Bound states of a waveguide link with two leads

· ← A B C · ·
· · D E F · ·
G H I J K L M
· N O · · · ↓
P Q R S · · ·

The lettered columns are 4, 5, 3, 5, 5, 4 and 3 wide, and the rows, from the top, 4, 3, 4, 4 and 4 high. Each arrow continues its row or column to infinity. With hard walls, bound the eigenvalues λₙ of −∇² below the continuum.

Bounds are rounded outwards (lower ones down, upper ones up). Gaps and binding energies come from the printed numbers.

The leads are 3 and 4 wide, so the continuum's edge is π²/16 = 0.6168503. Hersch's method gives each shared border its own number p, and adds p∫ψ² over that border to the energy on one side and −p∫ψ² on the other, which changes nothing in total. Each piece then separates into intervals with these Robin coefficients at their ends (∞ at walls), and λ₁ is at least the lowest piece's level. The table gives each interval's two coefficients and its ground state, with rounded constants and coordinates measured within the piece, and adds up the exact levels, each rounded down.

piece | x ends: ground state | y ends: ground state | level ≥
A | (0.7, −0.21): sin(0.105x + 0.15) | (−0.07, ∞): sin(0.342(4−y)) | 0.010 + 0.117 = 0.127
B | (0.21, 0.1): cos(0.230x − 0.74) | (−0.14, ∞): sin(0.275(4−y)) | 0.052 + 0.075 = 0.127
C | (−0.1, ∞): sin(0.233(5−x)) | (−0.14, ∞): sin(0.275(4−y)) | 0.054 + 0.075 = 0.129
D | (∞, −0.19): sin(0.363x) | (−0.07, 0.07): exp(−0.07y) | 0.131 − 0.005 = 0.126
E | (0.19, 0.1): cos(0.224x − 0.70) | (0.1, 0.14): cos(0.274y − 0.35) | 0.050 + 0.075 = 0.125
F | (−0.1, ∞): sin(0.233(5−x)) | (0.09, 0.14): cos(0.268y − 0.32) | 0.054 + 0.071 = 0.125
G | (∞, −0.7): sinh(0.695x) | (∞, ∞): sin(πy/4) | −0.483 + 0.616 = 0.133
H | (0.7, −0.27): sinh(0.250x + 0.37) | (0.08, ∞): sin(0.438(4−y)) | −0.063 + 0.191 = 0.128
I | (0.27, −0.05): cos(0.221x − 0.89) | (0.33, 0.07): cos(0.279y − 0.87) | 0.048 + 0.077 = 0.125
J | (0.05, 0.1): cos(0.167x − 0.29) | (∞, −0.1): sin(0.316y) | 0.027 + 0.099 = 0.126
K | (−0.1, 0.7): sin(0.156(5−x) + 0.22) | (∞, −0.09): sin(0.325y) | 0.024 + 0.105 = 0.129
L | (−0.7, 0.57): cosh(0.701(4−x) + 1.1) | (∞, ∞): sin(πy/4) | −0.491 + 0.616 = 0.125
M | (−0.57, ∞): sinh(0.522(3−x)) | (0.98, ∞): sin(0.641(4−y)) | −0.273 + 0.410 = 0.137
N | (∞, 0.04): sin(0.338x) | (0.21, −0.08): sin(0.116y + 0.50) | 0.114 + 0.013 = 0.127
O | (−0.04, ∞): sin(0.497(3−x)) | (0.14, −0.33): cosh(0.348y + 0.43) | 0.246 − 0.122 = 0.124
P | (∞, −0.7): sinh(0.695x) | (∞, ∞): sin(πy/4) | −0.483 + 0.616 = 0.133
Q | (0.7, 0.14): sin(0.314x + 0.42) | (∞, −0.21): sin(0.170y) | 0.098 + 0.029 = 0.127
R | (−0.14, 0.7): sin(0.237(3−x) + 0.33) | (∞, −0.14): sin(0.275y) | 0.056 + 0.075 = 0.131
S | (−0.7, ∞): sinh(0.699(5−x)) | (∞, ∞): sin(πy/4) | −0.489 + 0.616 = 0.127

The lead at A, with p = −0.7, has π²/16 − 0.7² ≥ 0.126 and the lead at M, with p = −0.98, has π²/9 − 0.98² ≥ 0.136. So λ₁ ≥ 0.124.

Cutting off a lead 1.5 widths down with a Robin wall of coefficient κ leaves a tail that costs at least its threshold minus κ². So λₙ is at least the smaller of that and the cut region's n-th level, which finite elements bound by Lehmann–Goerisch. The same functions, with tails that decay at the rate κ, give upper bounds. Binding is the edge minus the upper bound.

n | widest lead's κ | lower | upper | binding/edge | gap/binding
1 | 0.695 | 0.133620 | 0.133622 | 78.3% | 0.00041%
2 | 0.645 | 0.200664 | 0.200666 | 67.5% | 0.00048%
3 | 0.5691 | 0.292794 | 0.292798 | 52.5% | 0.0012%
4 | 0.5129 | 0.353633 | 0.353638 | 42.7% | 0.0019%
5 | 0.4675 | 0.398203 | 0.398205 | 35.4% | 0.00091%
6 | 0.3426 | 0.499373 | 0.499388 | 19.0% | 0.013%
7 | 0.2689 | 0.544454 | 0.544473 | 11.7% | 0.026%
8 | 0.1594 | 0.591404 | 0.591422 | 4.12% | 0.071%

Neumann cuts at the arrows' tails (Robin ones in narrower leads) leave level 9 at or above 0.6493, so exactly eight levels lie below the edge. The maps give the trial probabilities in percent (uncertified), with the sign of ψ, or ± where both signs matter.

n = 1, with under 1% in the leads:
 ·  ·  2 15  6  ·  ·
 ·  ·  4 31 13  ·  ·
<1  1  4 16  7 <1 <1
 ·  1 <1  ·  ·  ·  ·
<1 <1 <1 <1  ·  ·  ·

n = 2, with under 1% in the leads:
  ·   ·  <1  −1  −1   ·   ·
  ·   ·  <1  −1  −2   ·   ·
 <1 +15  +8  ±1  −1  <1  <1
  · +38 +14   ·   ·   ·   ·
 <1 +13  +5  <1   ·   ·   ·

n = 3, with under 1% in the leads:
  ·   ·  −6  ±6  +8   ·   ·
  ·   ·  −9 ±12 +20   ·   ·
 <1  −1  −8  ±7 +13  <1  <1
  ·  +3  ±1   ·   ·   ·   ·
 <1  +4  +2  <1   ·   ·   ·

n = 4, with under 1% in the leads (rounding makes the sum 98%):
  ·   ·  +6 +20  +2   ·   ·
  ·   ·  ±1  ±5  ±2   ·   ·
 <1  −8 −11 −11  −9  <1  <1
  ·  ±5  ±2   ·   ·   ·   ·
 <1 +11  +5  <1   ·   ·   ·

n = 5, with under 1% in the leads:
  ·   ·  <1  +9 +12   ·   ·
  ·   ·  <1  ±5  ±3   ·   ·
 +1 +18  ±3 −15  −5  <1  <1
  ·  ±7  ±2   ·   ·   ·   ·
 <1 −13  −6  −1   ·   ·   ·

n = 6, with 4% in the leads:
  ·   · +18 ±10 −10   ·   ·
  ·   ·  +3  ±4  ±5   ·   ·
 <1  +3  −4  ±7 +25  +4  <1
  ·  +2  <1   ·   ·   ·   ·
 <1  <1  −1  <1   ·   ·   ·

n = 7, with 1% in the leads:
  ·   ·  +3  ±2  +8   ·   ·
  ·   ·  +4 −11  +8   ·   ·
 −2 −10 +14  ±9  ±5  +2  <1
  ·  −9  +4   ·   ·   ·   ·
 <1  ±2  +5  +1   ·   ·   ·

n = 8, with under 1% in the leads:
  ·   ·  <1  −2  +4   ·   ·
  ·   ·  +2  ±3  +3   ·   ·
 <1  <1  ±3  ±3  ±1  <1  <1
  ·  ±9 −11   ·   ·   ·   ·
 +8 +31 −14  −6   ·   ·   ·